Which operators carry a lower bound: one N–H σ bond and one N–O σ bond of ammonia oxide

Ammonia oxide (H₃NO, SMILES [NH3+][O-]). Bond lengths in Å: N–O 1.35; N–H5 1.04. We keep 4 electrons in 4 atom-centred combinations of RHF/def2-SVP orbitals, and freeze the other 14. They are 1 = sp(N→O), 2 = sp(O→N), 3 = sp(N→H5), 4 = s(H5).

Let a_p and b_p remove an up and a down electron from orbital p, and E_pq = a_p†a_q + b_p†b_q. Then H = Σ h_pq E_pq + ½ Σ (pq|rs) (E_pq E_rs − δ_qr E_ps) is defined by these rounded integrals, with h_pq = h_qp and (pq|rs) = (qp|rs) = (rs|pq). Any others are set to zero. That can drop small repulsion integrals, apart from their mean field, which we add to h. With that and the rounding, this H is only a model of the active space. Energies are in millihartree.
h11 = −2452, h22 = −1788, h33 = −2493, h44 = −1677, h12 = −536, h13 = −162, h14 = −65, h23 = −62, h24 = −34, h34 = −414
(11|11) = 914, (11|22) = 548, (11|33) = 735, (11|44) = 394, (22|22) = 998, (22|33) = 400, (22|44) = 277, (33|33) = 938, (33|44) = 522, (44|44) = 779
(12|12) = 17, (13|13) = 68, (14|14) = 6, (23|23) = 3, (34|34) = 19
(11|12) = 29, (11|13) = 25, (11|14) = 24, (11|23) = 4, (11|24) = −3, (11|34) = −24, (22|12) = 10, (22|13) = 20, (22|14) = 16, (22|23) = −18, (22|24) = −10, (22|34) = −10, (33|13) = 31, (33|14) = 8, (33|23) = 16, (33|34) = 6, (44|12) = 2, (44|13) = 21, (44|14) = −17, (44|23) = 9, (44|24) = 2, (44|34) = 40
(12|13) = 5, (13|14) = −6, (13|23) = −4, (13|34) = 6, (14|34) = −3

E₀ is the lowest energy of this finite-basis H for 4 electrons with total spin 0. ⟨H⟩ is linear in the moments γ_pq = ⟨E_pq⟩ and Γ(pq|rs) = ⟨E_pq E_rs⟩ − δ_qr γ_ps, the spin-free one- and two-electron reduced density matrices (RDMs). As H is real, we can take the state to be real, with γ_pq = γ_qp and Γ(pq|rs) = Γ(rs|pq) = Γ(qp|sr). Minimizing ⟨H⟩ over all values of the moments that meet a chosen set of necessary conditions is a semidefinite program, and gives a lower bound (the variational 2-RDM method, or bootstrap).

Our operators are the excitations E_pq, the triplet excitations M_pq = √6 b_p†a_q, the singlet pairs S_pq = b_q a_p + b_p a_q, the triplet pairs T_pq = √6 a_q a_p, the hole pairs S† and T†, and c_p = √2 a_p and c†. The square roots only clear fractions. Averaging a state over all directions of its spin leaves γ and Γ unchanged, so we always do so, for trial states too. Then γ and Γ determine the averages of our operators' products, through ⟨a_p†a_q⟩ = γ_pq/2, ⟨a_p†b_r†b_s a_q⟩ = [2Γ(pq|rs) + Γ(ps|rq)]/6 and ⟨a_p†a_r†a_s a_q⟩ = [Γ(pq|rs) − Γ(ps|rq)]/6, and the same with a and b exchanged.

The N-representability conditions that we impose are:
- Sum rules, two for the number of electrons and one for the total spin: Σ γ_pp = 4, Σ_r Γ(pq|rr) = 3γ_pq and Σ_r Γ(pr|rq) = 0.
- The square O†O has ⟨O†O⟩ ≥ 0 for every real combination O of the operators in a chosen basis, so that their moment matrix ⟨A†B⟩ is positive semidefinite. It has a block for each type of operator, and the constant 1 counts as type E. Complete blocks give the P (S, T), Q (S†, T†) and G (E, M) conditions.

For a cubic operator O, the three-body terms cancel in the anticommutator {O†, O} = O†O + OO†, which we take as its square. So ⟨{O†, O}⟩ ≥ 0 is one more condition on the same moments (Erdahl). Cubic operators in the basis get blocks of their own, with entries ⟨{A†, B}⟩. The blocks Ec and Ma hold the products E_pq c_r (spin 1/2) and M_pq a_r (spin 3/2), and if complete they give the T2 condition. Sc and Ta hold S_pq c_r (spin 1/2) and T_pq a_r (spin 3/2), and give T1. Not all are independent, as S_pq c_r + S_qr c_p + S_rp c_q = 0.

This H is small enough to diagonalize, so we do that first. To make a trial state, we take the main kets of the exact lowest state, and optimize and round their amplitudes. This trial state, which we don't normalize, gives an upper bound. In its kets, pq creates the singlet pair a_p†b_q† + a_q†b_p†, and pp creates a_p†b_p†.
ψ = 500|12 33⟩ + 471|11 33⟩ + 453|11 34⟩ + 450|12 34⟩ + 361|22 33⟩ + 293|22 34⟩ + 292|11 44⟩ + 259|12 44⟩ + 158|22 44⟩ + 17|13 24⟩ − 11|11 22⟩ − 11|33 44⟩ − 10|14 33⟩ − 9|24 33⟩ − 8|11 24⟩ − 7|13 22⟩ − 6|11 23⟩ − 5|23 44⟩ − 4|13 44⟩ − 4|14 22⟩
Its energy is U ≈ −7140.445, and its correlation energy, counted from the determinant of its most occupied natural orbitals, is 38. The orbitals hold 1.16, 0.84, 1.25 and 0.75 electrons. By the gap we mean U minus the lower bound, and by a gain or loss a rise or fall of the lower bound. We also use E₀ to judge our progress and decide when to stop.

With every linear and quadratic operator in the basis the gap is 0.987, and we keep those throughout. We start with all 116 cubic operators as well. The bound is then −7140.447, and the gap is 0.002. The question is which of our operators the bound needs, if we let the gap grow to a limit of about 0.64. Choices are made before rounding, and ties or very near ties are broken arbitrarily. Gains, losses and computed bounds follow from the rounded gaps, so a very small gain or loss shows as zero. Moments, matrix entries, weights and other diagnostics are each rounded from unrounded values, so they can disagree in the last digits, or show as zero when small. Numbers are computed in floating point unless they are called proved. Proved bounds are rounded outwards, and the windows between them come from the printed numbers, as do percentages. By the minimizer we mean the optimal moments, taken near their analytic centre if they aren't unique.

block | operators | gap without it | gap with no other cubic block
Ec | 64 | 0.045 | 0.002
Ma | 24 | 0.002 | 0.045
Sc | 24 | 0.002 | 0.045
Ta | 4 | 0.002 | 0.987

To make the search smaller, we first try removing each whole block, largest first, and do so unless the total loss would be too great. That removes blocks Ec, Ma and Ta, which leaves a gap of 0.045. We then try removing each operator in turn, and drop S11c2, S13c2, S13c4, S24c1, S24c3 and S33c4, which add little. That leaves a gap of 0.046. From here we remove one operator at a time. Removing an operator is like adding an infinite ε to its diagonal entry in the moment matrix. As ε grows, the bound falls at the rate Z, the operator's diagonal entry in the certificate's Gram matrix. But Z shrinks as other operators take over, at first over the range r = −Z/(dZ/dε). So Zr is a rough guide to the loss. It is usually too low, and far too low if the others can't take over fully. One extra solve gives Z and r for every operator, from the interior-point solver's Hessian on the central path at a barrier weight of gap/200. The first time, we try every removal by solving again. After that we try the four with the least Zr, five at random, and those that lost least when last tried. We take the one that loses least, and the tables show it with a random sample of the others that we tried.

With 18 operators left, the gap is 0.046. We try 18 removals, and show 5.
operator | Z | r | Zr | loss
S11c3 | 27 | 0.00029 | 0.008 | 0.008
S12c3 | 52 | 0.000054 | 0.003 | 0.004
S23c1 | 109 | 0.000009 | 0.001 | 0.001
S33c1 | 18 | 0.00035 | 0.006 | 0.008
S34c1 | 61 | 0.000062 | 0.004 | 0.005
We remove S23c1, which takes three electrons from sp(N→O), sp(O→N) and sp(N→H5). That makes S14c3 matter more: its loss rises from 0.001 to 0.007.

With 17 operators left, the gap is 0.047. We try 11 removals, and show 8.
operator | Z | r | Zr | loss
S12c3 | 11 | 0.0022 | 0.024 | 0.010
S12c4 | 36 | 0.000079 | 0.003 | 0.007
S14c2 | 109 | 0.000023 | 0.003 | 0.005
S14c3 | 215 | 0.00011 | 0.024 | 0.007
S22c1 | 42 | 0.000036 | 0.002 | 0.004
S22c3 | 40 | 0.00021 | 0.008 | 0.011
S23c4 | 117 | 0.000028 | 0.003 | 0.005
S44c3 | 114 | 0.000089 | 0.010 | 0.012
We remove S22c1, which takes three electrons from sp(N→O) and sp(O→N). That makes S11c4 matter more: its loss rises from 0.008 to 0.011.

With 16 operators left, the gap is 0.051. We try 14 removals, and show 6.
operator | Z | r | Zr | loss
S14c2 | 164 | 0.000088 | 0.014 | 0.015
S22c3 | 28 | 0.00020 | 0.006 | 0.015
S34c1 | 85 | 0.00035 | 0.030 | 0.034
S34c2 | 23 | 0.000086 | 0.002 | 0.006
S44c1 | 29 | 0.00026 | 0.008 | 0.011
S44c3 | 158 | 0.0011 | 0.17 | 0.141
We remove S34c2, which takes three electrons from sp(O→N), sp(N→H5) and s(H5). That makes S12c4 matter more: its loss rises from 0.020 to 0.087.

With 15 operators left, the gap is 0.057. We try 10 removals, and show 5.
operator | Z | r | Zr | loss
S11c4 | 23 | 0.000070 | 0.002 | 0.015
S14c2 | 240 | 0.00022 | 0.053 | 0.062
S22c3 | 46 | 0.00012 | 0.006 | 0.014
S33c2 | 23 | 0.000087 | 0.002 | 0.007
S44c2 | 11 | 0.00026 | 0.003 | 0.012
We remove S33c2, which takes three electrons from sp(O→N) and sp(N→H5). That makes S12c4 matter more: its loss rises from 0.087 to 0.184.

With 14 operators left, the gap is 0.064. We try 12 removals, and show 8.
operator | Z | r | Zr | loss
S11c3 | 28 | 0.00073 | 0.020 | 0.060
S11c4 | 13 | 0.00011 | 0.001 | 0.023
S12c3 | 6.4 | 0.0034 | 0.022 | 0.017
S22c4 | 7.0 | 0.00025 | 0.002 | 0.033
S23c4 | 19 | 0.0027 | 0.051 | 0.035
S33c1 | 27 | 0.0023 | 0.062 | 0.038
S44c1 | 48 | 0.0012 | 0.058 | 0.024
S44c2 | 1.9 | 0.032 | 0.061 | 0.064
We remove S12c3, which takes three electrons from sp(N→O), sp(O→N) and sp(N→H5). That makes S11c4 matter more: its loss rises from 0.023 to 0.064.

With 13 operators left, the gap is 0.081. We try 10 removals, and show 8.
operator | Z | r | Zr | loss
S11c3 | 13 | 0.0037 | 0.048 | 0.092
S11c4 | 22 | 0.0020 | 0.044 | 0.064
S14c3 | 109 | 0.00048 | 0.052 | 0.021
S22c4 | 14 | 0.0029 | 0.041 | 0.043
S23c4 | 21 | 0.0045 | 0.095 | 0.063
S33c1 | 29 | 0.0039 | 0.11 | 0.045
S44c1 | 53 | 0.0021 | 0.11 | 0.038
S44c3 | 167 | 0.0021 | 0.35 | 0.166
We remove S14c3, which takes three electrons from sp(N→O), sp(N→H5) and s(H5). That makes S14c2 matter more: its loss rises from 0.172 to 0.348.
The new minimizer has this moment matrix. For A = S44c1, B = S14c3, C = S33c1 and D = S23c4,
⟨{A†, A}⟩ = 8 − 4γ11 − 8γ44 + 4Γ(11|44) + 4Γ(44|44) = 1.73478
⟨{A†, B}⟩ = 2γ34 + 2Γ(13|41) − 2Γ(34|44) = 0.139692, ⟨{B†, B}⟩ = 4 − 2γ11 − 2γ33 − 2γ44 + Γ(11|33) + 2Γ(11|44) + 2Γ(14|41) + Γ(33|44) = 0.59188
⟨{A†, C}⟩ = 4Γ(34|34) = 1.475013, ⟨{B†, C}⟩ = 2γ34 − 2Γ(11|34) − 2Γ(13|41) − 2Γ(33|34) = −0.45525, ⟨{C†, C}⟩ = 8 − 4γ11 − 8γ33 + 4Γ(11|33) + 4Γ(33|33) = 1.83147
⟨{A†, D}⟩ = −2Γ(12|43) − 2Γ(13|42) = −0.98894, ⟨{B†, D}⟩ = γ12 − Γ(12|33) − Γ(12|44) − Γ(13|32) − Γ(14|42) = −0.00034, ⟨{C†, D}⟩ = 2Γ(14|32) = −0.90587, ⟨{D†, D}⟩ = 4 − 2γ22 − 2γ33 − 2γ44 + 2Γ(22|33) + Γ(22|44) + 2Γ(23|32) + Γ(33|44) = 0.59219
So O = A − 0.8B − 0.73C + 0.55D has ⟨{O†, O}⟩ = −0.00017, against 0.00021 in ψ.

With 12 operators left, the gap is 0.102. We try 9 removals, and show 6.
operator | Z | r | Zr | loss
S11c3 | 13 | 0.0058 | 0.075 | 0.112
S11c4 | 20 | 0.0031 | 0.062 | 0.088
S14c2 | 278 | 0.0020 | 0.56 | 0.348
S22c4 | 13 | 0.0043 | 0.056 | 0.053
S23c4 | 21 | 0.0069 | 0.14 | 0.084
S34c1 | 12 | 0.020 | 0.24 | 0.108
We remove S22c4, which takes three electrons from sp(O→N) and s(H5). That makes S14c2 matter more: its loss rises from 0.348 to 0.580.
The new minimizer has Γ(23|24) = −0.0029 (−0.0015 in ψ; coefficient 0 in ⟨H⟩). For A = S44c3, B = S11c4, C = S22c4 and D = S11c3,
⟨{A†, A}⟩ = 8 − 4γ33 − 8γ44 + 4Γ(33|44) + 4Γ(44|44) = 0.00130
⟨{A†, B}⟩ = −4Γ(13|14) = −0.00319, ⟨{B†, B}⟩ = 8 − 8γ11 − 4γ44 + 4Γ(11|11) + 4Γ(11|44) = 1.6516
⟨{A†, C}⟩ = −4Γ(23|24) = 0.01150, ⟨{B†, C}⟩ = 4Γ(12|12) = 1.5656, ⟨{C†, C}⟩ = 8 − 8γ22 − 4γ44 + 4Γ(22|22) + 4Γ(22|44) = 1.7461
⟨{A†, D}⟩ = 4Γ(14|14) = −0.0245, ⟨{B†, D}⟩ = −4γ34 + 4Γ(11|34) = 0.6321, ⟨{C†, D}⟩ = 0, ⟨{D†, D}⟩ = 8 − 8γ11 − 4γ33 + 4Γ(11|11) + 4Γ(11|33) = 1.746
So O = A + 0.24B − 0.22C − 0.07D has ⟨{O†, O}⟩ = −0.00023, against 0.00070 in ψ.

With 11 operators left, the gap is 0.155. We try 10 removals, and show 6.
operator | Z | r | Zr | loss
S11c3 | 1.7 | 0.020 | 0.034 | 0.112
S11c4 | 0.18 | 0.21 | 0.038 | 0.116
S14c2 | 293 | 0.0017 | 0.50 | 0.580
S22c3 | 13 | 0.0075 | 0.10 | 0.219
S33c1 | 30 | 0.017 | 0.51 | 0.128
S44c2 | 1.2 | 0.071 | 0.085 | 0.130
We remove S11c3, which takes three electrons from sp(N→O) and sp(N→H5).
The new minimizer has Γ(24|24) = −0.0075 (−0.0058 in ψ; coefficient 0 in ⟨H⟩). For A = S44c3, B = S11c3, C = S22c3 and D = S11c4,
⟨{A†, A}⟩ = 8 − 4γ33 − 8γ44 + 4Γ(33|44) + 4Γ(44|44) = 0.0012
⟨{A†, B}⟩ = 4Γ(14|14) = −0.0232, ⟨{B†, B}⟩ = 8 − 8γ11 − 4γ33 + 4Γ(11|11) + 4Γ(11|33) = 1.742
⟨{A†, C}⟩ = 4Γ(24|24) = −0.0302, ⟨{B†, C}⟩ = 4Γ(12|12) = 1.5655, ⟨{C†, C}⟩ = 8 − 8γ22 − 4γ33 + 4Γ(22|22) + 4Γ(22|33) = 1.655
⟨{A†, D}⟩ = −4Γ(13|14) = −0.0048, ⟨{B†, D}⟩ = −4γ34 + 4Γ(11|34) = 0.634, ⟨{C†, D}⟩ = 0, ⟨{D†, D}⟩ = 8 − 8γ11 − 4γ44 + 4Γ(11|11) + 4Γ(11|44) = 1.66
So O = A − 0.32B + 0.32C + 0.12D has ⟨{O†, O}⟩ = −0.0020, against 0.0018 in ψ.

With 10 operators left, the gap is 0.267. We try 6 removals.
operator | Z | r | Zr | loss
S11c4 | 0.057 | 1.0 | 0.057 | 0.122
S12c4 | 121 | 0.0088 | 1.1 | 0.529
S33c1 | 17 | 0.0053 | 0.090 | 0.130
S34c1 | 7.5 | 0.014 | 0.11 | 0.155
S44c2 | 0.94 | 0.061 | 0.057 | 0.093
S44c3 | 213 | 0.0035 | 0.75 | 0.381
We remove S44c2, which takes three electrons from sp(O→N) and s(H5).

With 9 operators left, the gap is 0.360. We try 6 removals, and show 5.
operator | Z | r | Zr | loss
S22c3 | 5.2 | 0.026 | 0.14 | 0.239
S33c1 | 15 | 0.0044 | 0.066 | 0.081
S34c1 | 5.0 | 0.014 | 0.070 | 0.083
S44c1 | 31 | 0.0027 | 0.084 | 0.102
S44c3 | 140 | 0.0012 | 0.17 | 0.321
We remove S33c1, which takes three electrons from sp(N→O) and sp(N→H5).
The new minimizer has Γ(12|43) = 0.968 (0.960 in ψ; coefficient 0 in ⟨H⟩). For A = S44c1, B = S23c4, C = S33c1 and D = S34c1,
⟨{A†, A}⟩ = 8 − 4γ11 − 8γ44 + 4Γ(11|44) + 4Γ(44|44) = 1.7450
⟨{A†, B}⟩ = −2Γ(12|43) − 2Γ(13|42) = −1.0014, ⟨{B†, B}⟩ = 4 − 2γ22 − 2γ33 − 2γ44 + 2Γ(22|33) + Γ(22|44) + 2Γ(23|32) + Γ(33|44) = 0.5971
⟨{A†, C}⟩ = 4Γ(34|34) = 1.4754, ⟨{B†, C}⟩ = 2Γ(14|32) = −0.9076, ⟨{C†, C}⟩ = 8 − 4γ11 − 8γ33 + 4Γ(11|33) + 4Γ(33|33) = 1.823
⟨{A†, D}⟩ = −4γ34 + 2Γ(11|34) + 4Γ(34|44) = −0.2554, ⟨{B†, D}⟩ = γ12 − Γ(12|33) − Γ(13|32) + Γ(14|42) = −0.0084, ⟨{C†, D}⟩ = −4γ34 + 2Γ(11|34) + 4Γ(33|34) = 0.8910, ⟨{D†, D}⟩ = 4 − 2γ11 − 2γ33 − 2γ44 + Γ(11|33) + Γ(11|44) + 2Γ(33|44) + 2Γ(34|43) = 2.214
So O = A + 0.7B − 0.64C + 0.38D has ⟨{O†, O}⟩ = −0.0052, against 0.0011 in ψ.

With 8 operators left, the gap is 0.441. We try 7 removals.
operator | Z | r | Zr | loss
S11c4 | 0.051 | 1.1 | 0.056 | 0.111
S14c2 | 206 | 0.0020 | 0.41 | 0.461
S22c3 | 3.8 | 0.023 | 0.087 | 0.183
S23c4 | 2.2 | 0.013 | 0.029 | 0.049
S34c1 | 0.013 | 0.56 | 0.007 | 0.006
S44c1 | 1.0 | 0.037 | 0.037 | 0.064
S44c3 | 103 | 0.0010 | 0.10 | 0.322
We remove S34c1, which takes three electrons from sp(N→O), sp(N→H5) and s(H5).
The new minimizer has this moment matrix. For A = S44c3, B = S14c2, C = S12c4 and D = S34c1,
⟨{A†, A}⟩ = 8 − 4γ33 − 8γ44 + 4Γ(33|44) + 4Γ(44|44) = 0.00054
⟨{A†, B}⟩ = 2Γ(14|23) = 0.01680, ⟨{B†, B}⟩ = 4 − 2γ11 − 2γ22 − 2γ44 + Γ(11|22) + 2Γ(11|44) + 2Γ(14|41) + Γ(22|44) = 0.62066
⟨{A†, C}⟩ = −2Γ(13|24) − 2Γ(14|23) = −0.03189, ⟨{B†, C}⟩ = −2 + γ11 + γ22 + γ44 − Γ(11|22) − Γ(11|44) − Γ(12|21) − Γ(14|41) + Γ(24|42) = −1.19382, ⟨{C†, C}⟩ = 4 − 2γ11 − 2γ22 − 2γ44 + 2Γ(11|22) + Γ(11|44) + 2Γ(12|21) + Γ(22|44) = 2.2993
⟨{A†, D}⟩ = 2γ14 + 2Γ(13|34) − 2Γ(14|44) = −0.0118, ⟨{B†, D}⟩ = γ23 + Γ(12|31) − Γ(23|44) − Γ(24|43) = 0.011, ⟨{C†, D}⟩ = γ23 − Γ(11|23) − Γ(12|31) − Γ(23|44) − Γ(24|43) = 0.016, ⟨{D†, D}⟩ = 4 − 2γ11 − 2γ33 − 2γ44 + Γ(11|33) + Γ(11|44) + 2Γ(33|44) + 2Γ(34|43) = 2.21
So O = A − 0.44B − 0.216C + 0.01D has ⟨{O†, O}⟩ = −0.00013, against 0.00044 in ψ.

With 7 operators left, the gap is 0.447. We try 7 removals.
operator | Z | r | Zr | loss
S11c4 | 0.052 | 1.1 | 0.057 | 0.117
S12c4 | 78 | 0.0076 | 0.59 | 0.478
S14c2 | 188 | 0.0025 | 0.47 | 0.464
S22c3 | 3.8 | 0.024 | 0.091 | 0.195
S23c4 | 1.6 | 0.025 | 0.040 | 0.074
S44c1 | 0.79 | 0.070 | 0.055 | 0.105
S44c3 | 75 | 0.0011 | 0.083 | 0.320
We remove S23c4, which takes three electrons from sp(O→N), sp(N→H5) and s(H5).
The new minimizer has γ13 = 0.012 (0.007 in ψ; coefficient −324 in ⟨H⟩, counting every term with this moment) and γ24 = −0.010 (−0.005 in ψ; coefficient −68 in ⟨H⟩). For A = S44c3, B = S23c4, C = S44c1 and D = S12c4,
⟨{A†, A}⟩ = 8 − 4γ33 − 8γ44 + 4Γ(33|44) + 4Γ(44|44) = 0.00064
⟨{A†, B}⟩ = 2γ24 − 2Γ(23|34) − 2Γ(24|33) − 2Γ(24|44) = 0.00310, ⟨{B†, B}⟩ = 4 − 2γ22 − 2γ33 − 2γ44 + 2Γ(22|33) + Γ(22|44) + 2Γ(23|32) + Γ(33|44) = 0.598
⟨{A†, C}⟩ = −4γ13 + 4Γ(13|44) = −0.0100, ⟨{B†, C}⟩ = −2Γ(12|43) − 2Γ(13|42) = −1.0019, ⟨{C†, C}⟩ = 8 − 4γ11 − 8γ44 + 4Γ(11|44) + 4Γ(44|44) = 1.745
⟨{A†, D}⟩ = −2Γ(13|24) − 2Γ(14|23) = −0.0330, ⟨{B†, D}⟩ = −2γ13 + 2Γ(12|23) + 2Γ(13|22) + Γ(13|44) = −0.030, ⟨{C†, D}⟩ = 2γ24 − 2Γ(11|24) − 2Γ(12|41) − 2Γ(24|44) = 0.024, ⟨{D†, D}⟩ = 4 − 2γ11 − 2γ22 − 2γ44 + 2Γ(11|22) + Γ(11|44) + 2Γ(12|21) + Γ(22|44) = 2.30
So O = A + 0.13B + 0.08C + 0.015D has ⟨{O†, O}⟩ = −0.00025, against 0.00089 in ψ.

With 6 operators left, the gap is 0.521. We try 6 removals.
operator | Z | r | Zr | loss
S11c4 | 0.051 | 1.1 | 0.056 | 0.119
S12c4 | 70 | 0.012 | 0.84 | 0.406
S14c2 | 160 | 0.0045 | 0.72 | 0.393
S22c3 | 4.1 | 0.022 | 0.090 | 0.195
S44c1 | 0.022 | 1.4 | 0.031 | 0.057
S44c3 | 70 | 0.0017 | 0.12 | 0.288
We remove S44c1, which takes three electrons from sp(N→O) and s(H5).
The new minimizer has this moment matrix. For A = S44c3, B = S14c2, C = S12c4 and D = S44c1,
⟨{A†, A}⟩ = 8 − 4γ33 − 8γ44 + 4Γ(33|44) + 4Γ(44|44) = 0.000612
⟨{A†, B}⟩ = 2Γ(14|23) = 0.016875, ⟨{B†, B}⟩ = 4 − 2γ11 − 2γ22 − 2γ44 + Γ(11|22) + 2Γ(11|44) + 2Γ(14|41) + Γ(22|44) = 0.61806
⟨{A†, C}⟩ = −2Γ(13|24) − 2Γ(14|23) = −0.03243, ⟨{B†, C}⟩ = −2 + γ11 + γ22 + γ44 − Γ(11|22) − Γ(11|44) − Γ(12|21) − Γ(14|41) + Γ(24|42) = −1.19186, ⟨{C†, C}⟩ = 4 − 2γ11 − 2γ22 − 2γ44 + 2Γ(11|22) + Γ(11|44) + 2Γ(12|21) + Γ(22|44) = 2.3006
⟨{A†, D}⟩ = −4γ13 + 4Γ(13|44) = −0.0173, ⟨{B†, D}⟩ = 2γ24 + 2Γ(12|41) − 2Γ(24|44) = −0.0331, ⟨{C†, D}⟩ = 2γ24 − 2Γ(11|24) − 2Γ(12|41) − 2Γ(24|44) = 0.018, ⟨{D†, D}⟩ = 8 − 4γ11 − 8γ44 + 4Γ(11|44) + 4Γ(44|44) = 1.74
So O = A + 0.41B + 0.227C + 0.015D has ⟨{O†, O}⟩ = −0.00010, against 0.0011 in ψ.

Every removal that we try now would take the gap past our limit, so we stop. A check of all the removals shows that the cheapest, of S11c4, would raise it to 0.688. We end with these 5 cubic operators, for which the bound is −7141.023 and the gap is 0.578:
Block Sc: S11c4, S12c4, S14c2, S22c3, S44c3

Losses don't add. Two operators that can stand in for each other lose more together than the sum, and two that need each other lose less. We try all 10 pairs that share an orbital or a block. These are the three that lose most relative to the sum, the two that lose least, and two more at random:
A | B | without A | without B | without both
S11c4 | S12c4 | 0.110 | 0.351 | 0.357
S11c4 | S14c2 | 0.110 | 0.338 | 0.348
S11c4 | S44c3 | 0.110 | 0.262 | 0.296
S12c4 | S14c2 | 0.351 | 0.338 | 0.374
S12c4 | S22c3 | 0.351 | 0.210 | 0.359
S14c2 | S22c3 | 0.338 | 0.210 | 0.356
S14c2 | S44c3 | 0.338 | 0.262 | 0.409

For comparison, a greedy search upwards from no cubic operators picks these, with the gap after each: M11a2, M13a4, M31a4 and M32a3 → 0.600; M41a3 → 0.492.

The dual solution is a certificate: it writes ⟨H⟩ as the bound plus nonnegative terms, such as weighted squares. A term's slack is its value in ψ, so the slacks add up to the gap and show where the bound, or ψ, falls short. In a tight certificate, an operator's square can therefore have a large weight only if the operator nearly annihilates ψ. A certificate's split into squares isn't unique, so squares that we quote in different places can come from different splits.

The sum-of-squares certificate for the conditions that we chose, rounded to rational numbers and verified in exact arithmetic, proves E₀ ≥ −7141.024. These are some of its main squares:
weight | operator | slack
751 | E22 + 0.46 E11 + 0.4 E33 − 1.86 + … | 0.12
405 | E11 + 0.67 E33 − 0.47 E12 − 1.72 + … | 0.07
191 | E33 − 0.55 E34 + 0.3 E43 − 1.03 + … | 0.05
85 | M44 + 0.82 M34 + 0.68 M22 + 0.48 M11 + … | 0.01
59 | M12 − 0.69 M11 − 0.48 M21 + 0.47 M22 + … | 0.01
153 | S14c2 + 0.67 S12c4 + 0.62 S44c3 − 0.17 S22c3 + … | 0.10
The operator M44 + 1.3 M34 puts an electron into the bonding combination of s(H5) and sp(N→H5), φ4 + 1.3φ3 (where φ_p is orbital p), which already holds 1.98 electrons. So its square averages to only 0.089 in ψ, against 1.7 for M44 alone.
The operator M12 − 0.8 M11 takes an electron from the antibonding combination of sp(O→N) and sp(N→O), φ2 − 0.8φ1, which holds only 0.02 electrons. So its square averages to only 0.029 in ψ, against 0.80 for M12 alone.
To see why S14c2 and S12c4 go together, note that (S14c2)†|12 33⟩ = −0.5 (S12c4)†|12 33⟩. So this ket of ψ is annihilated by the adjoint of S14c2 + 0.5 S12c4. Its square averages to 0.0015 in ψ, against 0.61 for S14c2 alone.

With the trial state, we have proved −7141.024 ≤ E₀ ≤ −7140.445, a window of 0.579, or 1.5% of ψ's correlation energy. Our earlier diagonalization gave E₀ ≈ −7140.447, so the lower bound is off by 0.577 and the upper by 0.002.